Bounds on ground-state correlations in the t–J model on a two-dimensional net with four-rings, hexagons and three sites per cell at n = 1/2

Spin-½ electrons move on an infinite two-dimensional lattice with sites A, B and C in each cell, and the operators c are projected so that no site is doubly occupied. Each cell's bonds, with the far end's cell offset in brackets, are of three types:
  α: A–B, B–A(1,1)
  β: B–C, C–B(1,1)
  γ: C–C(0,1)
Coordination numbers are 2 for A, and 4 for B and C.

  H = Σ_bonds [−t T_ij + J(S_i·S_j − (1/4) n_i n_j)],

with T_ij = Σ_σ (c†_iσ c_jσ + h.c.), n_i = n_i↑ + n_i↓ and S_i the spin at i. Here t = 1 and J = 0.5. There are n = 1/2 electrons per site, or 3/2 per cell, and e is the ground-state energy per site. What can be proved about ⟨S(A00)·S(B00)⟩ and ⟨n(A00)⟩ and about other local means, in any ground state averaged over the translations and point symmetries of H? Sites are named by position, so B10 is site B of cell (1,0).

Bounds and proved ranges are rounded outwards (lower ends down, upper ends up). Percentages and ratios come from the printed numbers.

Averaging also over spin rotations changes none of the means bounded here. The state's expectation values (moments) have the given density, and obey four more kinds of constraint. Minimizing and maximizing a mean over all symmetric moments that do so is a semidefinite program, whose dual certifies the range.

Positivity: ⟨O†O⟩ ≥ 0 for every O on one bond, and for all linear combinations of the following. Operators are taken from windows: those of radius 0 to 2, counted in bonds, around the sites B00 C00 hold 2, 8 and 19 sites. The largest supplies c_i. That of radius 1 supplies S_i; n_i; c†_i c_j; c_i c_j; ñ_i c_j; S_i c_j; S_i S_j. Here a pair i, j is a bond; ñ_i = n_i − 2/3. Adjoints and all spin components are included. Positivity is also imposed for all O on the sites B00 C00 C01 A11 B11. These involve 777 moments and give e ≥ −0.990.

Energy: a ground state lies below every trial state. Uncorrelated sites, filled at random, have energy −5/96. A Fermi sea with one fixed spin direction on each site (a net spin of 0.25 per site) gives e ≤ −0.751. Separate strips holding 9/10 of the bonds, in matrix-product states of bond dimension 50, give e ≤ −0.832. So the moments' energy is held below −0.832.

Stationarity: ⟨[H, O]⟩ = 0 for every number-conserving O. A search among O of low degree gave eleven independent equations with no new moments. Of two simple examples, the one most violated without stationarity follows. We write S_ij = ½ c†_i σ c_j + h.c. (σ being the Pauli matrices).
O = Σ_σ c†_iσ c_jσ − h.c., with i = C11, j = B11, gives after merging equivalent terms
  −2⟨n(B11)⟩ + 2⟨n(C11)⟩ + ⟨T(A11,C11)⟩ − 2⟨T(B11,C12)⟩ − ⟨T(B11,B22)⟩ + ⟨T(C11,A22)⟩ + ⟨T(C00,C11)⟩ + 0.125⟨n(A11) T(B11,C11)⟩ − 0.5⟨n(B11) T(A11,C11)⟩ − 0.5⟨S(A11)·S(B11,C11)⟩ + 2⟨S(B11)·S(A11,C11)⟩ + ⟨n(C11) T(B11,C12)⟩ − 0.25⟨n(C12) T(B11,C11)⟩ − 4⟨S(C11)·S(B11,C12)⟩ + ⟨S(C12)·S(B11,C11)⟩ − 0.5⟨n(B11) T(C11,A22)⟩ + 0.125⟨n(A22) T(B11,C11)⟩ + 2⟨S(B11)·S(C11,A22)⟩ − 0.5⟨S(A22)·S(B11,C11)⟩ − 0.125⟨n(B11) T(C11,B22)⟩ + 0.5⟨n(C11) T(B11,B22)⟩ + 0.5⟨S(B11)·S(C11,B22)⟩ − 2⟨S(C11)·S(B11,B22)⟩ + 0.125⟨n(C00) T(B11,C11)⟩ − 0.5⟨n(B11) T(C00,C11)⟩ − 0.5⟨S(C00)·S(B11,C11)⟩ + 2⟨S(B11)·S(C00,C11)⟩ = 0.
Without stationarity, the moments found at the lowest and highest ⟨S(A00)·S(B00)⟩ make it −0.79 and −0.40.

Stability: the state is a ground state of H − μN for some chemical potential μ, so ⟨O†[H − μN, O]⟩ ≥ 0. This is imposed for linear combinations of one-site operators from the window of radius 1. Since μ is unknown, they have to conserve N. For Hermitian O it is the sum rule ⟨[O, [H, O]]⟩ ≥ 0:
  O = n(A00) gives 2⟨T(A00,B00)⟩ ≥ 0;
  O = Sᶻ(A00) gives 0.5⟨T(A00,B00)⟩ − (2/3)⟨S(A00)·S(B00)⟩ ≥ 0.

The table has the proved ranges as constraints are added, and then as some are weakened again.
constraints | ⟨S(A00)·S(B00)⟩ | ⟨n(A00)⟩ | seconds
single bonds and energy | −0.488 to 0.144 | 0.003 to 0.969 | 0.1
positivity and energy | −0.223 to 0.072 | 0.084 to 0.831 | 4
+ stationarity | −0.211 to 0.066 | 0.189 to 0.746 | 4
+ stability | −0.211 to 0.066 | 0.189 to 0.746 | 4
all four, with the mean-field ceiling −0.751 | −0.239 to 0.086 | 0.138 to 0.812 | 4
no energy ceiling | −0.336 to 0.148 | 0.014 to 0.994 | 4
no energy ceiling and no stability | −0.336 to 0.164 | 0.014 to 0.994 | 4
For ⟨S(A00)·S(B00)⟩, stationarity narrows the range by 6.1%. With no ceiling it is 1.7 times as wide. For ⟨n(A00)⟩, stationarity narrows the range by 25%. With no ceiling it is 1.8 times as wide.

With all constraints, the proved ranges are these, beside uncertified values.
mean | bonds apart | proved range | best trial state | mean field
⟨n(A00)⟩ | 0 | 0.189 to 0.746 | 0.441 | 0.500
⟨n(C00)⟩ | 0 | 0.258 to 0.789 | 0.540 | 0.500
⟨n(B00)⟩ | 0 | 0.321 to 0.733 | 0.519 | 0.500
⟨T(C00,C01)⟩ | 1 | −0.105 to 0.708 | 0.292 | 0.524
⟨T(A00,B00)⟩ | 1 | 0.242 to 0.698 | 0.534 | 0.538
⟨T(B00,C00)⟩ | 1 | 0.054 to 0.674 | 0.439 | 0.327
⟨T(A00,C00)⟩ | 2 | −0.478 to 0.702 | 0.060 | 0.000
⟨S(A00)·S(B00)⟩ | 1 | −0.211 to 0.066 | −0.053 | 0.044
⟨S(C00)·S(C01)⟩ | 1 | −0.335 to 0.134 | −0.024 | 0.045
⟨S(B00)·S(C00)⟩ | 1 | −0.239 to 0.083 | −0.060 | 0.056
⟨S(C00)·S(C02)⟩ | 2 | −0.535 to 0.250 | 0.000 | 0.063
⟨S(C00)·S(A11)⟩ | 2 | −0.311 to 0.102 | −0.141 | 0.063
⟨n(A00) n(B00)⟩ | 1 | 0.030 to 0.381 | 0.170 | 0.178
⟨n(C00) n(C01)⟩ | 1 | 0.000 to 0.648 | 0.252 | 0.181
⟨n(B00) n(C00)⟩ | 1 | 0.060 to 0.454 | 0.242 | 0.223
⟨n(A00) n(A11)⟩ | 2 | 0.000 to 0.634 | 0.187 | 0.250

The sign of the spin correlation is left open for ⟨S(A00)·S(B00)⟩, ⟨S(C00)·S(C01)⟩, ⟨S(B00)·S(C00)⟩, ⟨S(C00)·S(C02)⟩ and ⟨S(C00)·S(A11)⟩. The ranges exclude none of the mean-field values. The energy itself is known to 20% of the 0.780 gained over the uncorrelated sites: −0.990 ≤ e ≤ −0.832.